Temple and Schur bounds for Mn₄ as a square

Sites 1, 2 are Mn³⁺ (s = 2); sites 3, 4 are Mn⁴⁺ (s = 3/2). H = Σ J Sᵢ·Sⱼ over 4 bonds (model values, cm⁻¹):
J = 30 on 1–4, 2–3
J = 20 on 3–4
J = 4 on 1–2
Bound E(S), the lowest energy of total spin S, and find the ground state's spin.

Bounds are rounded outwards (lower ones down, upper ones up), and the terms of Schur's sum are rounded up. Errors and differences come from the printed numbers.

With S(…) summing spins, H is H₀ = 30 S₁·S₄ + 30 S₂·S₃ + 4 S(1,4)·S(2,3) plus V = −4 S₁·S₃ − 4 S₂·S₄ + 16 S₃·S₄. If S(1,4) and S(2,3) have spins a and b, H₀ has Kambe's levels ε = 13 a(a+1) + 13 b(b+1) + 2 S(S+1) − 292.5. Piece by piece,
  −4 S₁·S₃ ≥ −4×2×(3/2) = −12
  −4 S₂·S₄ ≥ −4×2×(3/2) = −12
  16 S₃·S₄ ≥ −16×(3/2)×(3/2 + 1) = −60
So V ≥ −12 − 12 − 60 = −84.

By Weyl, a sector's nth level is at least its nth ε − 84; ρ is this bound for n = 2. Its first Kambe state has ⟨H⟩ = η ≥ E, where each bond of V adds J × projection factors × the dot product of the groups it joins. V's squared elements w to other states follow from 6j symbols, and only nonzero ones are listed. Temple gives E ≥ η − Σw/(ρ − η) if η < ρ. The Schur complement gives E ≥ L if L < ρ and Σ w/(ε − 84 − L) ≤ η − L.

S = 0, 4 multiplets: (a, b) = (1/2, 1/2) at ε = −273, (3/2, 3/2) at −195, (5/2, 5/2) at −65, (7/2, 7/2) at 117.
  η = −273 − 4×2×(−1)×(−3/4) − 4×2×(−1)×(−3/4) + 16×(−1)×(−1)×(−3/4) = −297, and ρ = −279.
  To (3/2, 3/2) at −195: w = (−4 − 4 − 16)²×9/2 = 2592
  Temple: E ≥ −297 − 2592/18 ≥ −441.0, worse than Weyl's −357.
  Schur: L = −339.8 works, as 2592/60.8 ≤ 42.64 ≤ 42.8.

S = 1, 10 multiplets: (a, b) = (1/2, 1/2) at ε = −269, (1/2, 3/2) at −230, (3/2, 1/2) at −230, (3/2, 3/2) at −191, …
  η = −269 − 4×2×(−1)×(1/4) − 4×2×(−1)×(1/4) + 16×(−1)×(−1)×(1/4) = −261, and ρ = −314.
  To (1/2, 3/2) at −230: w = (−2×4 − 4 − 16)²×1 = 784
  To (3/2, 1/2) at −230: w = (−4 − 2×4 − 16)²×1 = 784
  To (3/2, 3/2) at −191: w = (−4 − 4 − 16)²×5/2 = 1440
  Temple fails, as η ≥ ρ.
  Schur: L = −341 works, as 784/27 + 784/27 + 1440/66 ≤ 29.04 + 29.04 + 21.82 = 79.9 ≤ 80.

S = 2, 13 multiplets: (a, b) = (1/2, 3/2) at ε = −222, (3/2, 1/2) at −222, (3/2, 3/2) at −183, (1/2, 5/2) at −157, …
  η = −222 − 4×2×(1/5)×(3/4) − 4×(4/5)×(−1)×(3/4) + 16×(1/5)×(−1)×(3/4) = −223.2. The lowest ε is degenerate, so Weyl's E ≥ −306 stands.

Diagonalization certifies −318.7211 ≤ E(0) ≤ −318.7210. Errors from that upper end, relative to η − E ≈ −297 + 318.721 = 21.721, with Schur and Ritz keeping the lowest Kambe states exactly:
  Weyl: ≥ −357 (176%)
  Temple: ≥ −441.0 (563%)
  1 state: ≥ −339.8 (97.0%), ≤ −297 (100%)
  2 states: ≥ −319.22 (2.3%), ≤ −317.7 (4.7%)
  3 states: ≥ −318.7222 (<0.01%), ≤ −318.7154 (0.026%)
Second-order perturbation theory, −297 − 2592/78 ≈ −330.2, is too low by 53% of η − E.

For other spins Weyl gives E(3) ≥ −255 from (3/2, 3/2), E(4) ≥ −174 from (3/2, 5/2), E(5) ≥ −89 from (5/2, 5/2), and no less for the rest. That leaves S = 0 and 1 open. With every sector diagonalized, E(0) ≤ −318.721 and any other spin has E ≥ −304.28, so 0 is lowest, by at least 14.441 cm⁻¹.